Proving the ground-state spin of a seven-site cluster with 12 bonds as the repulsion varies

The seven sites have one orbital each, and the 12 bonds are 1–2–3–4–5–6, 1–6, 2–5, 2–6, 3–5, 3–6, 3–7 and 5–7. The Hamiltonian is H = −t Σ hᵢⱼ + U Σ nᵢ↑nᵢ↓, where hᵢⱼ = Σσ (c†ᵢσ cⱼσ + h.c.) hops along a bond. Here t = −1, so energies are in units of |t|.

E(S) is the finite model's lowest energy with four electrons and total spin S. Which spin is lowest at each point of 3 ≤ U ≤ 8?

Lower bounds are rounded down, intervals where the spin is proved are rounded inwards, and those that contain a crossing outwards. Percentages come from the printed intervals.

The one-electron levels are −2.332, −1 (twice), −0.722, 0, 1.248 and 3.806, so four free electrons leave an open shell, with two in the two orbitals at −1. Values on a grid prove nothing in between, but each E is a minimum of functions linear in U, and so is concave. It therefore lies above the chord through any two lower bounds, between their points, and below the straight line ⟨H(U)⟩ of any one trial state, whose slope is that state's number of doubly occupied sites. The lower bounds below come from verified Cholesky factorizations (the numbers of multiplets are 196 for S = 0 and 210 for S = 1; 0.3 s in all), and the lines from the lowest state at each point, rounded upwards.

U | E(0) ≥ | line above E(0) | E(1) ≥ | line above E(1) | other spins ≥
3 | −5.7604 | −6.3171 + 0.1856U | −5.7302 | −6.2876 + 0.1859U | −5.0541
4 | −5.5985 | −6.1613 + 0.1408U | −5.5717 | −6.1083 + 0.1342U | −5.0541
4.9 | −5.4858 | −6.0315 + 0.1114U | −5.4852 | −5.8468 + 0.0739U | −5.0541
5 | −5.4748 | −6.0178 + 0.1087U | −5.4779 | −5.8369 + 0.0719U | −5.0541
8 | −5.2400 | −5.6858 + 0.0558U | −5.3258 | −5.6105 + 0.0357U | −5.0541

The lines above E(1) from U = 5 and 8 meet at U ≈ 6.2541, at a height of −5.3872. The nearest rival chord, under E(0), is at −5.3766 there and clears both ends too, so S = 1 on that whole interval. Between U = 5 and 4.9, the chord under E(0) minus the line −5.8369 + 0.0719U above E(1) goes from 0.0026 to −0.00121, which gives S = 1 from 5 down to 4.932. The points were chosen one at a time, each near the middle of a long stretch that was still open. Using every interval's chords and the lines from its two ends, they decide this much:

point added | proved | share of the range left open
3 and 8 | S = 0 on (3, 3.28); S = 1 on (6.76, 8) | 70%
5 | S = 0 on (3, 3.5); S = 1 on (4.97, 8) | 29%
4 | S = 0 on (3, 4.75); S = 1 on (4.95, 8) | 4.0%
4.9 | S = 0 on (3, 4.911); S = 1 on (4.931, 8) | 0.40%

The singlet and the triplet cross somewhere in 4.911 ≤ U ≤ 4.931. At U = 4.9 their lines' slopes are 0.1114 and 0.0739, so raising U favours the triplet.